Lower bounds from smaller clusters, for a biexciton with hole masses 10 and 1 and electron mass 5

Four point charges move in continuous three-dimensional space, with H = Σ pᵢ²/2mᵢ + Σᵢ<ⱼ qᵢqⱼ/rᵢⱼ and ħ = 1. Particles 1 to 4 have charges +1, −1, −1, +1 and masses 10, 5, 5, 1. E is the bottom of the spectrum, at zero total momentum, with identical particles symmetric in space. Labels such as 12 name groups of particles. Bound E by splitting H.

Bounds are rounded outwards (lower ones down, upper ones up). Gaps, and percentages of them, come from the printed numbers.

If H is split into pieces, E is at least the sum of their ground energies. An attraction −g/r with kinetic energy νk²/2, where the momentum k is conjugate to the separation, has the ground energy −g²/(2ν). An isolated pair has ν = 1/mᵢ + 1/mⱼ:
attracting pairs | g | ν | energy alone
12, 13 | 1 | 0.3 | −5/3
24, 34 | 1 | 1.2 | −5/12

Drop the repulsions (14, 23) and divide each particle's kinetic energy equally among its attractions. Rounded down, the pairs get ν₁₂ = ν₁₃ = 0.15; ν₂₄ = ν₃₄ = 0.6, so E ≥ −½[2 × 1/0.15 + 2 × 1/0.6] ≥ −8.3334. Better, particle 1 gives 0.5 to 12 and 0.5 to 13; 2 gives all to 12; 3 gives all to 13; 4 gives 0.5 to 24 and 0.5 to 34. Then ν₁₂ = ν₁₃ = 0.25; ν₂₄ = ν₃₄ = 0.5, and E ≥ −½[2 × 1/0.25 + 2 × 1/0.5] = −6.0000.

At zero total momentum p₁ can be eliminated, and any combination Σcₙpₙ with cⱼ − cᵢ = 1 (and c₁ = 0) is conjugate to the separation of i and j. A semidefinite program picks
k₁₂ = p₂ + 0.19p₃ + 0.417p₄, ν₁₂ = 0.28
k₁₃ = 0.19p₂ + p₃ + 0.417p₄, ν₁₃ = 0.28
k₂₄ = −0.113p₂ + 0.044p₃ + 0.887p₄, ν₂₄ = 0.636
k₃₄ = 0.044p₂ − 0.113p₃ + 0.887p₄, ν₃₄ = 0.636
To three decimals, Σνk² is 0.299p₂² + 0.299p₃² + 1.098p₄² + 0.2p₂·p₃ + 0.2p₂·p₄ + 0.2p₃·p₄, and twice the kinetic energy is 0.3p₂² + 0.3p₃² + 1.1p₄² + 0.2p₂·p₃ + 0.2p₂·p₄ + 0.2p₃·p₄. Unrounded, the latter minus the former is positive semidefinite. So E ≥ −½[2 × 1/0.28 + 2 × 1/0.636] ≥ −5.1438.

A triple can also keep part of a repulsion. Each takes a positive part of the kinetic form, which fixes its three ν (rounded here, with their shares of the isolated values; the rest of each is spent in triples that lack that pair). Its energy is at least inf (hφ)/φ for its Hamiltonian h and any φ > 0 (Barta). Here log φ is a polynomial of 255 terms in compactified distances, and Bernstein expansions verify the infimum. With optimized shares:
123: potential −0.74/r₁₂ − 0.74/r₁₃ + 0.8/r₂₃, with ν₁₂ = 0.2092 (70%), ν₁₃ = 0.2092 (70%), ν₂₃ = 0.1892 (47%). Its pair 12 alone would have −1.309, and the triple is above −1.32675.
124 (and likewise 134): potential −0.26/r₁₂ − 0.6/r₂₄ + 0.5/r₁₄, with ν₁₂ = 0.08972 (30%), ν₂₄ = 0.43568 (36%), ν₁₄ = 0.16723 (15%). Its pair 24 alone would have −0.4131, and the triple is above −0.41628.
234: potential −0.4/r₂₄ − 0.4/r₃₄ + 0.2/r₂₃, with ν₂₄ = 0.5740 (48%), ν₃₄ = 0.5740 (48%), ν₂₃ < 0.0001. Its pair 24 alone would have −0.1394, and the triple is above −0.26576.
So E ≥ −1.32675 − 2 × 0.41628 − 0.26576 ≥ −2.4251.

Alternatively, keep all six forces. At each distance R of its nuclei, a hydrogen molecule's electrons lie above the clamped curve W(R), which includes 1/R and is bounded below separately. Let −ε(s) be the resulting lower bound on the nuclear motion sk²/2 + W, so that ε(0) = 1.1746. Let 2 and 3 play the molecule's electrons, with an inverse mass of at least a = 0.2, and keep only the relative motion of 1 and 4, whose inverse masses, rounded down, add up to ν = 1.1. Scaling gives s = ν/a ≥ 5.5, and E ≥ −ε/a = −1.0118/0.2 ≥ −5.0590. Better, give a share θ of the whole potential to this molecule, with a = 0.198, and the rest to a second, of opposite charges, in which 1 and 4 play the electrons, with inverse mass b = 0.1. What is left lets the nuclei vibrate with s = (1.1 − 2b)/a ≥ 4.5 and (0.4 − 2a)/b ≥ 0.04. So E ≥ −1.0118θ²/a − 1.1181(1 − θ)²/b, whose maximum, near θ = 0.686, is at least −3.5072. The value ε = 1.0118 isn't set by the well, but is all that is proved about W beyond R = 170.

From above, 200 correlated Gaussians give E ≤ −2.1637, in ball arithmetic. Relative to that energy:
pieces | E ≥ | gap | seconds
pairs, equal shares | −8.3334 | 285% | –
pairs, tuned shares | −6.0000 | 177% | –
pairs, mixed momenta | −5.1438 | 138% | 0.03
triples | −2.4251 | 12% | 71
one hydrogen molecule | −5.0590 | 134% | –
two hydrogen molecules | −3.5072 | 62% | –
Thus −2.4251 ≤ E ≤ −2.1637, from the row for triples. Triples close 91% of the gap that pairs leave.

The rest is uncertified. The triples' own trial energies add up to −2.3971, so up to about 11% of their gap comes from bounding them, and the rest from the splitting. With the repulsions dropped, the best triples would give about −5.05. In the Gaussian state the repulsion is 0.666 (14) and 1.06 (23), or 58% of the pairs' gap of 2.9801. Each triple's mean in that state exceeds its bound. The last column is the loss, relative to |E|, of the best splitting without that triple and its copies.
triple | mean | excess, over all copies | loss without it
123 | −1.29370 | 0.03305 | 54%
124 (×2) | −0.34274 | 0.14708 | 35%
234 | −0.18457 | 0.08119 | 8.3%

The relaxations' optimal ⟨1/r⟩, beside the Gaussian state's:
pairs | coupling | pairs' optimum | triples' optimum | Gaussians
12, 13 | −1 | 3.57 | 2.1 | 2.28
14 | +1 | dropped | 0.41 | 0.666
23 | +1 | dropped | 0.62 | 1.06
24, 34 | −1 | 1.57 | 0.80 | 0.746